Grand potential of free fermions on the NiAs net at T = 1/4

The infinite NiAs net has sites A, B, C and D in each cell (r₁,r₂,r₃). The bonds are A–B, A–B(1,0,0), A–B(0,1,0), A–D(0,0,−1), A–D(1,0,−1), A–D(0,1,−1), B–C, B–C(1,0,0), B–C(0,1,0), C–D, C–D(−1,0,0), C–D(0,−1,0) and their translates, where a bare letter means cell 0. Spinless fermions hop with the one-particle matrix h, whose elements are −1 on every bond, at zero chemical potential. With Boltzmann's constant 1, bound W = −T ln 2 − Ω, where Ω is the grand potential per site.

Bounds are rounded outwards (lower ones down, upper ones up), and the gaps between them come from the printed numbers.

Over h's eigenvalues ε, Ω = ⟨ε⟩/2 − T⟨ln 2cosh(ε/2T)⟩. So W is the mean of g(x) = (1/4) ln cosh(2√x) over the spectrum of x = h². As a sum of T ln(1 + x/ν²) over Matsubara frequencies ν, g has derivatives of alternating sign. The largest absolute row sum of h is 6, so x ≤ 36.

Summing the squares in a row of hᵏ gives the diagonal of h²ᵏ.
At A and C, h²: 6×1² = 6; h⁴: 6² + 12×2² + 6×1² = 90; h⁶: 6×15² + 6×6² + 6×5² + 12×3² + 6×2² + 12×1² = 1860; h⁸: 90² + 12×48² + 6×28² + 2×15² + 18×12² + 12×8² + 6×6² + 12×4² + 12×2² + 12×1² = 44730.
At B and D, h²: 6×1² = 6; h⁴: 6² + 2×3² + 6×2² + 12×1² = 90; h⁶: 6×15² + 6×6² + 6×5² + 12×3² + 6×2² + 12×1² = 1860; h⁸: 90² + 2×60² + 6×48² + 12×32² + 2×15² + 6×12² + 24×8² + 6×6² + 12×4² + 12×2² + 12×1² = 44730.

For k = 0, 1, …, the moments mₖ = ⟨xᵏ⟩ begin 1, 6, 90, 1860, 44730, 1172556, 32496156, 936369720. The means of (36 − x)xᵏ begin 30, 126, 1380, 22230, 437724, 9715860.

A Gauss, Radau or Lobatto rule replaces the spectrum by a few weighted nodes with the same moments up to order K, fixing none, one or both ends of x's range as nodes. The others are the roots of a polynomial that is orthogonal under the weight which vanishes at those ends. The rule integrates a Hermite interpolant of g, whose remainder has one sign, so rules with a node at 0 give lower bounds and the others upper bounds.
K = 1: Lobatto gives (5/6) g(0) + (1/6) g(36), so W ≥ 0.471.
   Gauss gives g(6), so W ≤ 1.052.
K = 2: Radau gives (3/5) g(0) + (2/5) g(15), so W ≥ 0.705.
   Radau gives (50/53) g(21/5) + (3/53) g(36) ≈ 0.8033 + 0.1600, so W ≤ 0.964.
K = 3: Lobatto gives (709/1380) g(0) + 0.4593 g(230/21) + (85/3156) g(36) ≈ 0 + 0.680 + 0.076, so W ≥ 0.756.
   Gauss, from the roots of 9x² − 220x + 510, gives 0.8231 g((110 − √7510)/9) + 0.1769 g((110 + √7510)/9) ≈ 0.5204 + 0.3828, so W ≤ 0.904.
K = 4: Radau, from the roots of x² − 33x + 185, gives (77/185) g(0) + 0.4863 g((33 − √349)/2) + 0.09745 g((33 + √349)/2) ≈ 0 + 0.566 + 0.231, so W ≥ 0.797.
   Radau, from the roots of 709x² − 13695x + 24905, gives 0.7577 g(2.032) + 0.22781 g(17.284) + 0.01452 g(36) ≈ 0.4094 + 0.4341 + 0.0410, so W ≤ 0.885.
K = 5: Lobatto, from the roots of 24905x² − 679884x + 3052395, gives 0.3665 g(0) + 0.49043 g(5.6653) + 0.13423 g(21.634) + 0.008825 g(36) ≈ 0 + 0.4987 + 0.2889 + 0.0249, so W ≥ 0.812.
   Gauss, from the roots of 6545x³ − 276834x² + 2698245x − 3448110, gives 0.67197 g(1.5008) + 0.269377 g(12.3328) + 0.05865 g(28.46) ≈ 0.29641 + 0.42632 + 0.14628, so W ≤ 0.870.
K = 6: Radau, from the roots of 574685x³ − 29422155x² + 405704754x − 1248979935, gives 0.3153 g(0) + 0.4799 g(4.315) + 0.1668 g(16.67) + 0.03804 g(30.21) ≈ 0 + 0.4153 + 0.3116 + 0.0979, so W ≥ 0.824.
   Radau, from the roots of 6712561x³ − 241258785x² + 1943256690x − 2037781689, gives 0.6169 g(1.230) + 0.2914 g(9.979) + 0.08598 g(24.73) + 0.005755 g(36) ≈ 0.237 + 0.410 + 0.199 + 0.016, so W ≤ 0.862.

Gaps are relative to the last row's midpoint, W ≈ 0.844, and some odd K are skipped.
K | W ≥ | W ≤ | gap/W
6 | 0.824 | 0.862 | 4.5%
7 | 0.830 | 0.856 | 3.1%
8 | 0.835 | 0.853 | 2.1%
10 | 0.8395 | 0.8481 | 1.0%
12 | 0.8416 | 0.8460 | 0.52%
14 | 0.8426 | 0.8450 | 0.28%
These rules and 14 exact moments took 0.6 s. The high-temperature series begins 3 − 30 + 1984/3 − 19312 ≈ −18678, with growing terms. Over a range of T, K = 8 gives:
T | W ≥ | W ≤
1 | 0.528566 | 0.528609
1/2 | 0.7129 | 0.7156
1/4 | 0.835 | 0.853
1/8 | 0.899 | 0.936
1/16 | 0.931 | 0.980

Now reverse the hopping's sign on the C–D(−1,0,0) bonds.
At A, h²: 6×1² = 6; h⁴: 6² + 10×2² + 6×1² = 82; h⁶: 3×15² + 2×13² + 11² + 3×6² + 2×4² + 11×3² + 5×2² + 19×1² = 1412.
At B, h²: 6×1² = 6; h⁴: 6² + 3² + 6×2² + 13×1² = 82; h⁶: 3×15² + 2×13² + 11² + 3×6² + 2×4² + 12×3² + 3×2² + 18×1² = 1412.
At C, h²: 6×1² = 6; h⁴: 6² + 6×2² + 6×1² = 66; h⁶: 2×13² + 3×11² + 7² + 3×5² + 2×4² + 6×3² + 8×2² + 21×1² = 964.
At D, h²: 6×1² = 6; h⁴: 6² + 3² + 2×2² + 13×1² = 66; h⁶: 2×13² + 3×11² + 7² + 3×5² + 2×4² + 5×3² + 10×2² + 22×1² = 964.
The moments become 1, 6, 74, 1188, 21754, 430476, …, first differing at m₂. With the same K for both models, it takes K = 6 to prove that this lowers Ω, by W ≥ 0.873 against the old bound, W ≤ 0.862.